Exactly solvable pieces for the SU(3) Heisenberg model on the line graph of the simple cubic lattice, J = (1, 1/4)

SU(3) spins, each with three colours, sit on the infinite line graph of the simple cubic lattice (a site on each of its bonds, with two sites joined if those bonds meet). Its 3D cell has three sites (A1 to A3), and A2(0,1,0) is A2 shifted by (0,1,0) cells. Each cell's 15 bonds form two symmetry classes:
class 1, J₁ = 1: A1–A2, A1–A2(0,1,0), A1–A2(0,0,1), A1–A2(0,1,1), A1–A3, A1–A3(1,0,0), A1–A3(0,1,0), A1–A3(1,1,0), A2–A3, A2–A3(1,0,0), A2–A3(0,0,−1), A2–A3(1,0,−1) (making a connected net)
class 2, J₂ = 1/4: A1–A1(0,1,0), A2–A2(0,0,1), A3–A3(1,0,0) (making chains)
H = Σ J Pᵢⱼ counts each bond once, and Pᵢⱼ swaps two sites' colours. Bound the ground-state energy per site, e.

Decimal bounds are rounded outwards (lower ones down, upper ones up). Gaps and percentages come from the printed numbers.

Let pₖ be the mean of ⟨P⟩ over class k. The classes have 4 and 1 bonds per site, so e = 4p₁ + (1/4)p₂. An operator inequality on a small piece, averaged over its symmetry copies, constrains p₁ and p₂ in any state. Minimizing e under such constraints gives a lower bound. A piece's sites are numbered as listed. The sum C of all swaps within a set equals Σ (column − row) over the boxes of its Young diagram, which has at most three rows, and subsets' diagrams combine by the Littlewood–Richardson rule. Diagrams are given by row lengths, in the order of the C terms.

Single bonds allow −1 ≤ p₁, p₂ ≤ 1, so e ≥ −17/4, with the optimum p = (−1, −1).

Stars.
(a) On the eight-arm star {A1, A2, A3, A2(0,1,0), A2(0,0,1), A3(1,0,0), A3(0,1,0), A2(0,1,1), A3(1,1,0)}, P₁₂+P₁₃+P₁₄+P₁₅+P₁₆+P₁₇+P₁₈+P₁₉ = C(1…9) − C(2…9) has minimum −2, at [4,4,1] [4,4] (C = 6, 8), [5,3,1] [5,3] (C = 8, 10), [6,2,1] [6,2] (C = 12, 14) and others, and next −1. Its eight bonds of class 1 give 8p₁ ≥ −2, which the last optimum's −8 violates.
(b) On the ten-arm star {A1, A2, A3, A1(0,1,0), A1(0,−1,0), A2(0,1,0), A2(0,0,1), A3(1,0,0), A3(0,1,0), A2(0,1,1), A3(1,1,0)}, P₁₂+P₁₃+P₁₄+P₁₅+P₁₆+P₁₇+P₁₈+P₁₉+P₁,₁₀+P₁,₁₁ = C(1…11) − C(2…11) has minimum −2, at [5,5,1] [5,5] (C = 13, 15), [6,4,1] [6,4] (C = 15, 17), [7,3,1] [7,3] (C = 19, 21) and others, and next −1. Its bonds 1–2, 1–3, 1–6, 1–7, 1–8, 1–9, 1–10, 1–11 (class 1) and 1–4, 1–5 (class 2) give 8p₁ + 2p₂ ≥ −2, which the last optimum's −10 violates.
By (a) and (b), e = (3/8)(8p₁) + (1/8)(8p₁ + 2p₂) ≥ −3/4 − 1/4 = −1, now at p = (−1/4, 0).

Simplices.
(c) On the 5-site simplex {A1, A2, A3, A1(0,−1,0), A3(1,0,0)}, P₁₂+P₁₃+P₁₄+P₁₅+P₂₃+P₂₄+P₂₅+P₃₄+P₃₅+P₄₅ = C(1…5) has minimum −2, at [2,2,1], and next 0, at [3,1,1]. Its bonds 1–2, 1–3, 1–5, 2–3, 2–4, 2–5, 3–4, 4–5 (class 1) and 1–4, 3–5 (class 2) give 8p₁ + 2p₂ ≥ −2, which the last optimum's −2 just meets.
They gain nothing, as p = (−1/4, 0) still satisfies all 4 inequalities kept for these pieces. The others aren't listed here.

Complete multipartite pieces.
(d) On the square {A1, A2, A3, A3(1,0,0)} (opposite corners first), P₁₃+P₁₄+P₂₃+P₂₄ = C(1…4) − C(3,4) − C(1,2) has minimum −2, at [2,1,1] [2] [1,1] (C = −2, 1, −1) and [2,2] [2] [2] (C = 0, 1, 1), up to swapping like groups of sites, and next 0, for example at [2,1,1] [1,1] [1,1] (C = −2, −1, −1). Its four bonds of class 1 give 4p₁ ≥ −2, which the last optimum's −1 satisfies.
They gain nothing, as p = (−1/4, 0) still satisfies all 7 inequalities kept for these pieces. The others aren't listed here.

Pieces with weighted inner bonds.
(e) On the 9-site piece {A1, A2, A3, A2(0,0,1), A3(1,0,0), A2(0,1,0), A3(0,1,0), A2(0,1,1), A3(1,1,0)}, 2(P₁₂+P₁₃+P₁₄+P₁₅+P₁₆+P₁₇+P₁₈+P₁₉) + P₂₃+P₂₄+P₂₅+P₃₄+P₃₅+P₄₅+P₆₇+P₆₈+P₆₉+P₇₈+P₇₉+P₈₉ = 2C(1…9) − 2C(2…9) + C(6…9) + C(2…5) has minimum −4, at [3³] [3,3,2] [2,1,1] [2,1,1] (C = 0, 0, −2, −2), [4,3,2] [4,3,1] [2,2] [2,1,1] (C = 3, 4, 0, −2) and [4,4,1] [4,4] [2,2] [2,2] (C = 6, 8, 0, 0), up to swapping like groups of sites, and next −2. Its 16 class-1 and four class-2 bonds, counted with their weights, give 24p₁ + 4p₂ ≥ −4, which the last optimum's −6 violates.
By (a) and (e), e = (5/16)(8p₁) + (1/16)(24p₁ + 4p₂) ≥ −5/8 − 1/4 = −7/8, now at p = (−1/4, 1/2).

Trial states give upper bounds.
A group of n sites, antisymmetrized in n colours, has P = −1 inside. Between groups of n and m sites with s colours in common, ⟨P⟩ = s/(nm).
Colour {A1} with 1 and {A2, A3} with 2,3, and repeat in every cell. Then p₁ = (−1 + 8 × 0 + 3 × 1/2)/12 = 1/24 and p₂ = (2 × 1/2 + 1)/3 = 2/3, so e ≤ 1/3 < 0.3334.
Colour {A1, A2, A3} with 1,2,3, and repeat in every cell. Then p₁ = (3 × (−1) + 9 × 1/3)/12 = 0 and p₂ = 1/3, so e ≤ 1/12 < 0.0834.
Random colours have e = 17/12, and the second state gains 4/3 on that.

Each row keeps the pieces above it, except in the last column. Gaps run from the exact fractions above to the 1/12 of the second state, relative to that gain.
pieces added | inequalities kept for these pieces (the strongest for each left side) | e ≥ | gap | e ≥ from these and single bonds
single bonds | 4 | −4.2500 | 325% | −4.2500
stars | 7 | −1.0000 | 81% | −1.0000
simplices | 4 | −1.0000 | 81% | −1.7500
complete multipartite pieces | 7 | −1.0000 | 81% | −1.7500
pieces with weighted inner bonds | 77 | −0.8750 | 72% | −1.0834
The last column also rests on:
  8p₁ + p₂ ≥ −3, from equal weights on the triangular bipyramid {A1, A3, A1(0,−1,0), A2, A2(0,0,1)}
  for simplices, e = (3/4)(−p₂) + (1/2)(8p₁ + 2p₂) ≥ −3/4 − 1 = −7/4
  for complete multipartite pieces, e = (1/2)(4p₁) + (1/4)(8p₁ + p₂) ≥ −1 − 3/4 = −7/4
  for pieces with weighted inner bonds, e = (5/12)(−p₂) + (1/6)(24p₁ + 4p₂) ≥ −5/12 − 2/3 = −13/12
Of the inequalities kept in all rows together, 89 aren't printed above, as no bound in the table needs them.

So −0.8750 ≤ e ≤ 0.0834. The second state leaves slack 2 in (a) and 16/3 in (e). Multiplied by 5/16 and 1/16, that is 65% and 35% of the gap of 23/24. With e ≤ 1/12, single bonds and the lettered inequalities force −0.250 ≤ p₁ ≤ 0.084.

Varying J₂ alone also uses:
  10p₁ + 8p₂ ≥ −6, from weights 3 (1–2, 1–3, 1–4, 1–5) and 2 (3–4, 3–5, 4–5) on the 5-site piece {A1, A1(0,1,0), A2, A1(0,−1,0), A2(0,0,1)}
The bound is then a broken line:
J₂ | optimal p | e ≥
0 to 2/3 | (−1/4, 1/2) | −1 + (1/2)J₂
2/3 to 2 | (−1/19, −13/19) | −4/19 − (13/19)J₂